Building the Kantorovich potential of five electrons on 9 sites of a Lieb lattice

A finite lattice model has five electrons, at most one per site. The sites are A (0,0), B (0,1), C (2,1), D (0,2), E (1,2), F (2,2), G (3,2), H (0,3), J (2,3):

  A
  B   C
  D E F G
  H   J

The softened Coulomb pair energy 200/√(r² + 2) is rounded to w = 115, 100, 82, 76, 63, 60, 58, 52 at squared distances r² = 1, 2, 4, 5, 8, 9, 10, 13. The mean occupations are ρ = A 0.3, B 0.3, C 0.7, D 0.4, E 0.5, F 0.9, G 0.9, H 0.3, J 0.7. A plan is a mixture of configurations (lists of occupied sites) with these means, and V is the least mean repulsion of any plan. No quantum state with these occupations has less.

The pair energies are
    B  C   D   E   F   G   H   J
A 115 76  82  76  63  52  60  52
B     82 115 100  76  58  82  63
C         76 100 115 100  63  82
D            115  82  60 115  76
E                115  82 100 100
F                    115  76 115
G                         58 100
H                             82

Given any potential u on the sites, call a configuration's repulsion minus its sum of u its net energy. If c is the lowest of the 126 net energies, averaging gives V ≥ c + Σ u_i ρ_i. Start from the Fermi–Amaldi potential, 4/5 of Σ_{j≠i} w_ij ρ_j, rounded: u = A 253, B 302, C 318, D 308, E 357, F 335, G 287, H 289, J 312. The lowest are ACEHJ, BCGHJ, with c = 791 − 253 − 318 − 357 − 289 − 312 = −738, so V ≥ −738 + 1555.7 = 817.7.

If every lowest configuration has at most k electrons in a set S, but ρ(S) > k, raising u on S by δ gains δ(ρ(S) − k), until a fuller configuration ties. Each step scans many sets for an S with a large gain. It lists the configurations that are lowest, then one that ties with them soonest and its present net energy.
1. S = CEFGJ has ρ = 3.7 but gets 3 from ACEHJ, BCGHJ. BCEGJ has 4 there, at 867 − 302 − 318 − 357 − 287 − 312 = −709, so δ = 29. Now u = (253, 302, 347, 308, 386, 364, 316, 289, 341), c = −825, V ≥ 838.
2. S = DF has ρ = 1.3 but gets none from ACEHJ, BCEGJ, BCGHJ. AEFGH has 1 there, at 797 − 253 − 386 − 364 − 316 − 289 = −811, so δ = 14. Now u = (253, 302, 347, 322, 386, 378, 316, 289, 341), c = −825, V ≥ 856.2.
3. S = CFG has ρ = 2.5 but gets at most 2 from ACEHJ, AEFGH, BCEGJ, BCGHJ. BCFGH has 3 there, at 825 − 302 − 347 − 378 − 316 − 289 = −807, so δ = 18. Now u = (253, 302, 365, 322, 386, 396, 334, 289, 341), c = −861, V ≥ 865.2.
4. S = FGJ has ρ = 2.5 but gets 2 from AEFGH, BCEGJ, BCFGH, BCGHJ. ADFGJ has 3 there, at 797 − 253 − 322 − 396 − 334 − 341 = −849, so δ = 12. Now u = (253, 302, 365, 322, 386, 408, 346, 289, 353), c = −885, V ≥ 871.2.
5. S = CFGJ has ρ = 3.2 but gets at most 3 from ADFGJ, AEFGH, BCEGJ, BCFGH, BCGHJ. CDFGJ has 4 there, at 921 − 365 − 322 − 408 − 346 − 353 = −873, so δ = 12. Now u = (253, 302, 377, 322, 386, 420, 358, 289, 365), c = −921, V ≥ 873.6.
6. S = EF has ρ = 1.4 but gets at most 1 from ADFGJ, BCEGJ, BCFGH, BCGHJ, CDFGJ. AEFGJ has 2 there, at 870 − 253 − 386 − 420 − 358 − 365 = −912, so δ = 9. Now u = (253, 302, 377, 322, 395, 429, 358, 289, 365), c = −930, V ≥ 877.2.
7. S = DEH has ρ = 1.2 but gets 1 from ADFGJ, AEFGJ, BCEGJ, BCFGH, CDFGJ. AEFGH has 2 there, at 797 − 253 − 395 − 429 − 358 − 289 = −927, so δ = 3. Now u = (253, 302, 377, 325, 398, 429, 358, 292, 365), c = −933, V ≥ 877.8.
8. S = BDEF has ρ = 2.1 but gets 2 from ADFGJ, AEFGH, AEFGJ, BCEGJ, BCFGH, CDFGJ. BEFGJ has 3 there, at 924 − 302 − 398 − 429 − 358 − 365 = −928, so δ = 5. Now u = (253, 307, 377, 330, 403, 434, 358, 292, 365), c = −943, V ≥ 878.3.
9. S = CEFHJ has ρ = 3.1 but gets at most 3 from ADFGJ, AEFGH, AEFGJ, BCEGJ, BCFGH, BEFGJ, CDFGJ. CEFGH has 4 there, at 924 − 377 − 403 − 434 − 358 − 292 = −940, so δ = 3. Now u = (253, 307, 380, 330, 406, 437, 358, 295, 368), c = −952, V ≥ 878.6.
10. S = ABCDEF has ρ = 3.1 but gets 3 from AEFGH, AEFGJ, BCEGJ, BCFGH, BEFGJ, CDFGJ, CEFGH. CDEFG has 4 there, at 960 − 380 − 330 − 406 − 437 − 358 = −951, so δ = 1. Now u = (254, 308, 381, 331, 407, 438, 358, 295, 368), c = −955, V ≥ 878.7.
11. S = ABCDEFHJ has ρ = 4.1 but gets 4 from AEFGH, AEFGJ, BCEGJ, BCFGH, BEFGJ, CDEFG, CDFGJ, CEFGH. ACEFJ has 5 there, at 894 − 254 − 381 − 407 − 438 − 368 = −954, so δ = 1. Now u = (255, 309, 382, 332, 408, 439, 358, 296, 369), c = −959, V ≥ 878.8.

The lowest configurations can now be mixed into ρ, and such a plan attains the bound:
probability | configuration | repulsion | sum of u
0.4 | CDFGJ | 76 + 115 + 100 + 82 + 82 + 60 + 76 + 115 + 115 + 100 = 921 | 1880
0.2 | AEFGH | 76 + 63 + 52 + 60 + 115 + 82 + 100 + 115 + 76 + 58 = 797 | 1756
0.1 | AEFGJ | 76 + 63 + 52 + 52 + 115 + 82 + 100 + 115 + 115 + 100 = 870 | 1829
0.1 | BCEFJ | 82 + 100 + 76 + 63 + 100 + 115 + 82 + 115 + 100 + 115 = 948 | 1907
0.1 | BCEGJ | 82 + 100 + 58 + 63 + 100 + 100 + 82 + 82 + 100 + 100 = 867 | 1826
0.1 | BCFGH | 82 + 76 + 58 + 82 + 115 + 100 + 63 + 115 + 76 + 58 = 825 | 1784
Hence V = 0.4·921 + 0.2·797 + 0.1·870 + 0.1·948 + 0.1·867 + 0.1·825 = 878.8, which is 93.92 below the mean field, Σ_{i<j} w_ij ρ_i ρ_j = 972.72. Relative to that 93.92, the gap was 65% initially, 14% after step 3, 1.7% after step 6, 0.21% after step 9 and 0.11% after step 10.